Density-matrix bounds for HAlAsH as the Al–As bond stretches, (8e, 8o)

The model geometry is planar Cs, with these bond lengths in Å: Al–As 2.23; Al–H1 1.57; As–H2 1.70. Angles: As–Al–H1 180°, H2–As–Al 63°. From there Al–As is set to r = 1.9, 2.23, 2.7, 3.2, 3.8, 4.5 and 5.6 Å, the pieces moving rigidly. At each point H is the Coulomb Hamiltonian of 8 electrons in the 8 natural orbitals of a ¹A′ CASSCF/cc-pVDZ solution, with 20 inner orbitals (15 a′, 5 a″) kept full. This finite model is defined by its integrals in double precision, and its lower bounds say nothing about the continuum.

Orbitals at 2.23 Å (Cs labels; main atomic weights; outer means beyond the valence shells):
1 (a′): σ(Al–As, As–H2); As 4s 68%, Al 3p 14%
2 (a″): π(Al–As); As 4p 73%, Al 3p 26%
3 (a′): σ(Al–As); As 4p 53%, As 4s 18%
4 (a′): σ(As–H2); As 4p 48%, H2 1s 33%
5 (a″): π*(Al–As); Al 3p 59%, As 4p 26%, non-valence 15%
6 (a′): σ*(As–H2); As 4p 49%, H2 1s 33%
7 (a′): σ*(Al–As); As 4p 40%, Al 3s 26%, non-valence 13%
8 (a′): partly outer

E(r) is H's lowest singlet eigenvalue, in millihartree (mEh) from −2477.210 hartree. The correlation energy will mean its depth below the restricted Hartree–Fock solution of H that is reached from Φ, the closed-shell determinant of these orbitals with most weight in that state. How do the lower bounds hold up along this path, and do MP2 or coupled cluster fall below them?

Energy bounds are rounded outwards (lower ones down, upper ones up), and MP2, CCSD and CCSD(T) energies towards E. The bounds' gaps, and the percentages that follow, come from the printed numbers.

⟨H⟩ is linear in the one- and two-electron density matrices (the moments), so its minimum under conditions that every state obeys is a lower bound, here certified in interval arithmetic. The minimizing moments are called the optimum. With annihilators a, occupations n = a†a and their total N, ⟨B†B⟩ ≥ 0 for any linear combination B of monomials aa (D), a†a† (Q) or a†a (G). For aaa (T1) or a†aa (T2), the three-electron terms cancel in ⟨B†B + BB†⟩ ≥ 0. The moments are spin-invariant, and obey the sum rules ⟨X(N − 8)⟩ = ⟨XS_z⟩ = 0 for X = 1 or a†a.

Full CI gives the trial state Ψ (¹A′), which is numerically exact, so the gaps below are the lower bounds' own slack.
r | natural occupations | weight of Φ | correlation energy | E ≤
1.9 Å | 1.99 1.97 1.96 1.95 0.05 0.04 0.02 0.02 | 0.94 | 67.3 | −17.990
2.23 Å | 1.99 1.95 1.95 1.95 0.05 0.05 0.03 0.02 | 0.92 | 75.9 | −76.509
2.7 Å | 1.99 1.94 1.91 1.91 0.09 0.09 0.04 0.02 | 0.88 | 86.2 | −45.190
3.2 Å | 1.99 1.95 1.82 1.81 0.20 0.18 0.05 0.01 | 0.80 | 79.3 | 3.215
3.8 Å | 1.99 1.95 1.69 1.61 0.40 0.31 0.05 0.01 | 0.65 | 64.0 | 33.665
4.5 Å | 1.99 1.95 1.91 1.17 0.83 0.09 0.05 0.01 | 0.54 | 67.6 | 34.989
5.6 Å | 1.99 1.95 1.91 1.04 0.96 0.09 0.05 0.01 | 0.48 | 71.8 | 34.640

Lower bounds, with each gap as a share of the correlation energy:
r | DQ | DQG | DQG+T1 | DQG+T1+T2
1.9 Å | −286 (398%) | −35.27 (26%) | −23.19 (7.7%) | −18.377 (0.58%)
2.23 Å | −403 (430%) | −94.59 (24%) | −82.41 (7.8%) | −77.050 (0.71%)
2.7 Å | −540 (574%) | −64.45 (22%) | −52.66 (8.7%) | −46.142 (1.1%)
3.2 Å | −431 (548%) | −18.1 (27%) | −5.49 (11%) | 1.894 (1.7%)
3.8 Å | −451 (757%) | 12.8 (33%) | 24.80 (14%) | 32.525 (1.8%)
4.5 Å | −438 (700%) | 23.07 (18%) | 30.29 (7.0%) | 34.711 (0.41%)
5.6 Å | −477 (713%) | 23.30 (16%) | 30.00 (6.5%) | 34.387 (0.35%)
mean seconds | 0.1 | 0.2 | 0.5 | 4.2

Next is the DQG optimum, uncertified. An eigenvalue is the least value of a condition's mean square over B with coefficients of norm 1 (– if above −10⁻⁵). At 3.8 Å, 4.5 Å and 5.6 Å another singlet is so close that the optimum may resemble a mixture of states.
r | DQG gap | largest difference from Ψ's occupations | T1 eigenvalue | T2 eigenvalue | gap closed by T1
1.9 Å | 17.28 | 0.018 | −0.016 | −0.023 | 70%
2.23 Å | 18.081 | 0.021 | −0.016 | −0.024 | 67%
2.7 Å | 19.26 | 0.025 | −0.018 | −0.024 | 61%
3.2 Å | 21.315 | 0.034 | −0.029 | −0.038 | 59%
3.8 Å | 20.865 | 0.052 | −0.051 | −0.078 | 58%
4.5 Å | 11.919 | 0.17 | −0.029 | −0.022 | 61%
5.6 Å | 11.34 | 0.15 | −0.029 | −0.019 | 59%

At 2.23 Å, Ψ has the leading weights |22220000⟩ 0.922, |20222000⟩ 0.012, |22200200⟩ 0.0081 (digits are occupations of that point's natural orbitals, in order). The DQG optimum violates T2, for example on orbitals 3 [σ(Al–As)], 4 [σ(As–H2)], 6 [σ*(As–H2)], 7 [σ*(Al–As)] and 8 [partly outer]. Take B₁ = a†₈↓a₇↑a₆↑ and B₂ = a†₄↓a₇↑a₃↑ (braces are anticommutators).
rounded mean of | Ψ | DQG
{B₁†, B₁} = n₆↑n₇↑(1−n₈↓) + (1−n₆↑)(1−n₇↑)n₈↓ = n₈↓ + n₆↑n₇↑ − n₆↑n₈↓ − n₇↑n₈↓ | 0.009 | 0.003
{B₂†, B₂} = n₃↑(1−n₄↓)n₇↑ + (1−n₃↑)n₄↓(1−n₇↑) | 0.011 | 0.003
{B₁†, B₂} = [n₇↑ + (1−n₇↑)]a†₄↓a†₆↑a₈↓a₃↑ = a†₄↓a†₆↑a₈↓a₃↑ | 0.004 | 0.008
In the last column the cross term's size exceeds the Cauchy–Schwarz limit √(0.003×0.003) = 0.003. For B = B₁ − B₂, ⟨B†B + BB†⟩ = 0.003 + 0.003 − 2×0.008 = −0.010, against 0.012 in Ψ. Alone, this 2×2 block gives E ≥ −94.42, closing 0.9% of the gap.

That optimum also violates T1, for example on orbitals 2 [π(Al–As)], 3 [σ(Al–As)] and 5 [π*(Al–As)]. Take B₁ = a₃↓a₃↑a₂↑ and B₂ = a₅↓a₅↑a₂↑.
rounded mean of | Ψ | DQG
{B₁†, B₁} = n₂↑n₃↑n₃↓ + (1−n₂↑)(1−n₃↑)(1−n₃↓) = 1 − n₂↑ − n₃↑ − n₃↓ + n₂↑n₃↑ + n₂↑n₃↓ + n₃↑n₃↓ | 0.943 | 0.952
{B₂†, B₂} = n₂↑n₅↑n₅↓ + (1−n₂↑)(1−n₅↑)(1−n₅↓) | 0.004 | 0.001
{B₁†, B₂} = [n₂↑ + (1−n₂↑)]a†₃↑a†₃↓a₅↓a₅↑ = a†₃↑a†₃↓a₅↓a₅↑ | −0.047 | −0.072
In the last column the cross term's size exceeds the Cauchy–Schwarz limit √(0.952×0.001) = 0.031. For B = B₁ + 9B₂, ⟨B†B + BB†⟩ = 0.952 + 81×0.001 − 18×0.072 = −0.263, against 0.421 in Ψ. Alone, this 2×2 block gives E ≥ −94.47, closing 0.7% of the gap.

At 3.2 Å, where the DQG gap is largest in mEh, Ψ has the leading weights |22220000⟩ 0.799, |22111100⟩ 0.076, |22202000⟩ 0.031. The DQG optimum violates T2, for example on orbitals 3 [σ(Al–As)], 4 [π(Al–As)], 5 [π*(Al–As)] and 6 [σ*(Al–As)]. Take B₁ = a†₆↓a₅↑a₃↑ and B₂ = a†₅↓a₅↑a₄↑.
rounded mean of | Ψ | DQG
{B₁†, B₁} = n₃↑n₅↑(1−n₆↓) + (1−n₃↑)(1−n₅↑)n₆↓ = n₆↓ + n₃↑n₅↑ − n₃↑n₆↓ − n₅↑n₆↓ | 0.061 | 0.059
{B₂†, B₂} = n₄↑n₅↑(1−n₅↓) + (1−n₄↑)(1−n₅↑)n₅↓ | 0.025 | 0.012
{B₁†, B₂} = −[n₅↑ + (1−n₅↑)]a†₃↑a†₅↓a₆↓a₄↑ = −a†₃↑a†₅↓a₆↓a₄↑ | −0.037 | −0.039
In the last column the cross term's size exceeds the Cauchy–Schwarz limit √(0.059×0.012) = 0.027. For B = B₁ + 2B₂, ⟨B†B + BB†⟩ = 0.059 + 4×0.012 − 4×0.039 = −0.049, against 0.013 in Ψ. Alone, this 2×2 block gives E ≥ −17.8, closing 1.4% of the gap.

That optimum also violates T1, for example on orbitals 3 [σ(Al–As)], 4 [π(Al–As)] and 5 [π*(Al–As)]. Take B₁ = a₅↑a₄↑a₃↓ and B₂ = a₅↓a₄↑a₃↑.
rounded mean of | Ψ | DQG
{B₁†, B₁} = n₃↓n₄↑n₅↑ + (1−n₃↓)(1−n₄↑)(1−n₅↑) = 1 − n₃↓ − n₄↑ − n₅↑ + n₃↓n₄↑ + n₃↓n₅↑ + n₄↑n₅↑ | 0.024 | 0.010
{B₂†, B₂} = n₃↑n₄↑n₅↓ + (1−n₃↑)(1−n₄↑)(1−n₅↓) | 0.009 | 0.002
{B₁†, B₂} = [n₄↑ + (1−n₄↑)]a†₃↓a†₅↑a₅↓a₃↑ = a†₃↓a†₅↑a₅↓a₃↑ | 0.011 | 0.017
In the last column the cross term's size exceeds the Cauchy–Schwarz limit √(0.010×0.002) = 0.004. For B = B₁ − B₂, ⟨B†B + BB†⟩ = 0.010 + 0.002 − 2×0.017 = −0.022, against 0.011 in Ψ. Alone, this 2×2 block gives E ≥ −17.9, closing 0.9% of the gap.

At 5.6 Å, Ψ has the leading weights |22220000⟩ 0.482, |22202000⟩ 0.446, |22020200⟩ 0.022. The DQG optimum violates T1, for example on orbitals 4 [As 4p] and 5 [As 4pπ]. For B = a₅↓a₅↑a₄↑, {B†, B} = n₄↑n₅↑n₅↓ + (1−n₄↑)(1−n₅↑)(1−n₅↓) = 1 − n₄↑ − n₅↑ − n₅↓ + n₄↑n₅↑ + n₄↑n₅↓ + n₅↑n₅↓ has the mean 0.003 in Ψ, but −0.017 in that optimum. Alone, this inequality, the better of two tried, gives E ≥ 23.47, closing 1.5% of the gap.

MP2, CCSD (iterated from the CISD amplitudes) and CCSD(T) are floating-point values for the same H, on the restricted Hartree–Fock solution that Φ relaxes to. A ? means that the printed bounds do not decide. Unmarked values lie above E.
r | HOMO–LUMO gap (hartree) | MP2 | CCSD | CCSD(T)
1.9 Å | 0.54 | −3.6 | −16.80 | −17.65
2.23 Å | 0.45 | −61.1 | −74.86 | −75.97
2.7 Å | 0.35 | −23.3 | −42.4 | −44.31
3.2 Å | 0.30 | 41.7 | 7.6 | 5.04
3.8 Å | 0.29 | 65.4 | 35.55 | 33.583 ?
4.5 Å | 0.28 | 68.4 | 37.7 | 35.69
5.6 Å | 0.27 | 69.1 | 37.7 | 35.52
None of the values shown falls below a lower bound.

One point's lower bound and another's upper bound enclose E(5.6 Å) − E(2.23 Å), which the trial energies put at 111.149.
conditions | at least | at most | width over that
DQG | 23.30 − (−76.509) = 99.809 | 34.640 − (−94.59) = 129.23 | 26%
DQG+T1 | 30.00 − (−76.509) = 106.509 | 34.640 − (−82.41) = 117.05 | 9.5%
DQG+T1+T2 | 34.387 − (−76.509) = 110.896 | 34.640 − (−77.050) = 111.69 | 0.71%
DQG proves that 2.23 Å is the lowest of these points in this orbital space, whereas DQ cannot rule out 1.9 Å, 2.7 Å, 3.2 Å, 3.8 Å, 4.5 Å or 5.6 Å.